Casimir inequalities for a spin-½ Heisenberg strip with one site, two triangles and one square per cell

Each site n ∈ ℤ has a spin Sₙ of length ½ (ħ = 1), and

H = Σₙ [Sₙ·Sₙ₊₁ + 2 Sₙ·Sₙ₊₃ + Sₙ·Sₙ₊₄].

Bound the ground-state energy per site, e, in exact rationals by adding angular momenta.

Bounds and percentage ranges are rounded outwards (lower ends down, upper ends up), but a fraction's decimal after ≈ is rounded to the nearest. The gap and percentages come from the printed bounds.

Averaged over n, let x = ⟨Sₙ·Sₙ₊₁⟩, y = ⟨Sₙ·Sₙ₊₃⟩ and z = ⟨Sₙ·Sₙ₊₄⟩, so that e = x + 2y + z. A block here is two groups of spins, with one coupling inside each and one between them. The pairs in a group of total length A add up to [A(A + 1) − Σs(s + 1)]/2, and groups of lengths A ≥ B have a scalar product in [−B(A + 1), AB]. A block's lowest level is a linear inequality on the means, and a linear program combines these.

Single bonds give x ≥ −3/4, y ≥ −3/4 and z ≥ −3/4, so e ≥ −3/4 − 3/2 − 3/4 = −3.

Blocks of three spins:
- (S₁ + S₂ + S₅)² ≥ 3/4 (spin ½ or more) puts its three pairs' sum at or above (3/4 − 3×3/4)/2, so x + y + z ≥ −3/4 (the last optimum had −9/4).
- S₄·(S₁ + S₇) ≥ −½×(1 + 1), so y ≥ −1/2 (was −3/4).
Then e = (x + y + z) + y ≥ −3/4 − 1/2 = −5/4 = −1.25. An optimal point is x = 1/4, y = −1/2, z = −1/2. Such blocks of four, five or six gain nothing in x, y and z alone.

Bring in the uncoupled p = ⟨Sₙ·Sₙ₊₆⟩, which must cancel in the end:
- With S₂ + S₅ of length 0 or 1, 2 (S₂ + S₅)·(S₁ + S₆ + S₈) + 5 S₂·S₅ is at least 0 − 15/4 = −15/4 or −5 + 5/4 = −15/4, so 4x + 7y + 4z + 2p ≥ −15/4.
- S₁·S₇ ≤ ½×½, so p ≤ 1/4.
Then e = (1/4)(4x + 7y + 4z + 2p) + (1/4)y − (1/2)p ≥ −15/16 − 1/8 − 1/8 = −19/16 = −1.1875. An optimal point is x = −1/4, y = −1/2, z = 1/16, p = 1/4.

Bring in the uncoupled q = ⟨Sₙ·Sₙ₊₂⟩ and r = ⟨Sₙ·Sₙ₊₇⟩, which must cancel in the end:
- With S₁ + S₂ + S₄ + S₈ of length 0, 1 or 2, 4 S₅·(S₁ + S₂ + S₄ + S₈) + S₁·S₂ + S₁·S₄ + S₁·S₈ + S₂·S₄ + S₂·S₈ + S₄·S₈ is at least 0 − 3/2 = −3/2, −4 − 1/2 = −9/2 or −6 + 3/2 = −9/2, so 5x + 9y + 5z + p + q + r ≥ −9/2.
- With S₁ + S₂ of length 0 or 1, −2 S₈·(S₁ + S₂) + S₁·S₂ is at least 0 − 3/4 = −3/4 or −1 + 1/4 = −3/4, so x − 2p − 2r ≥ −3/4.
- (S₁ + S₄ + S₇)² ≥ 3/4 (spin ½ or more) puts its three pairs' sum at or above (3/4 − 3×3/4)/2, so 2y + p ≥ −3/4.
- With S₃ + S₇ of length 0 or 1, −2 S₁·(S₃ + S₇) + S₃·S₇ is at least 0 − 3/4 = −3/4 or −1 + 1/4 = −3/4, so z − 2p − 2q ≥ −3/4.
Then e = (2/11)(5x + 9y + 5z + p + q + r) + (1/11)(x − 2p − 2r) + (2/11)(2y + p) + (1/11)(z − 2p − 2q) ≥ −9/11 − 3/44 − 3/22 − 3/44 = −12/11 ≈ −1.0909. An optimal point is x = 0, y = −39/88, z = −9/44, p = 3/22, q = 3/22, r = 21/88.

All two-group blocks of up to six among nine consecutive spins, with 8 unknowns, give e ≥ −1.0896 from 8 inequalities, a separate certificate that is not printed. The uncoupled p, q and r were picked with hindsight, by trying subsets of the means in this program's certificate.

From above, take products of blocks in which two groups at full length are coupled to their least total spin. The projection theorem gives the moments, and a bond between blocks has their product. Periods of 1, 2, 3, 4 and 6 sites were searched.
- Single spins, repeated every two sites: point S₁ up and S₂ down. Then x = −1/4, y = −1/4 and z = 1/4, so e ≤ −1/2 = −0.5.
- Pairs, repeated every two sites: couple S₁ with S₄ to a singlet, so that ⟨S₁·S₄⟩ = −3/4. Then x = 0, y = (−3/4 + 0)/2 = −3/8 and z = 0, so e ≤ −3/4 = −0.75.
- Up to four spins: nothing lower was found.

Numerically, weighted clusters of 13 spins certify e ≥ −0.983 (3 s), and a matrix-product state of bond dimension 32 certifies e ≤ −0.904 (0.7 s). The gap between the rational bounds −1.0896 (from all two-group blocks) and −3/4 is 0.340, about 38% of |e| ≈ 0.904. By the numerical bounds, the rational lower bound's own error is 31 to 55% of that gap.

The matrix-product state has x = −0.112, y = −0.423, z = 0.054, p = 0.164, q = 0.094 and r = −0.029 (uncertified). Its excess over −12/11, which includes its own error, is the sum of each inequality's slack times its multiplier:

inequality | slack | multiplier | product
5x + 9y + 5z + p + q + r ≥ −9/2 | 0.632 | 2/11 | 0.115
x − 2p − 2r ≥ −3/4 | 0.368 | 1/11 | 0.033
2y + p ≥ −3/4 | 0.068 | 2/11 | 0.012
z − 2p − 2q ≥ −3/4 | 0.288 | 1/11 | 0.026

These products, from the rounded means, add up to 0.186.

With coupling J on the x and z bonds, e = Jx + 2y + Jz. Keep to coupled pairs. Other blocks then matter too:
- S₅·(S₁ + S₄ + S₆ + S₉) ≥ −½×(2 + 1), so x + z ≥ −3/4.

J | optimal x, y, z | e ≥
0 to 2 | 0, −1/2, −1/4 | −1 − (1/4)J
2 to 8 | −1/4, 0, −1/2 | −(3/4)J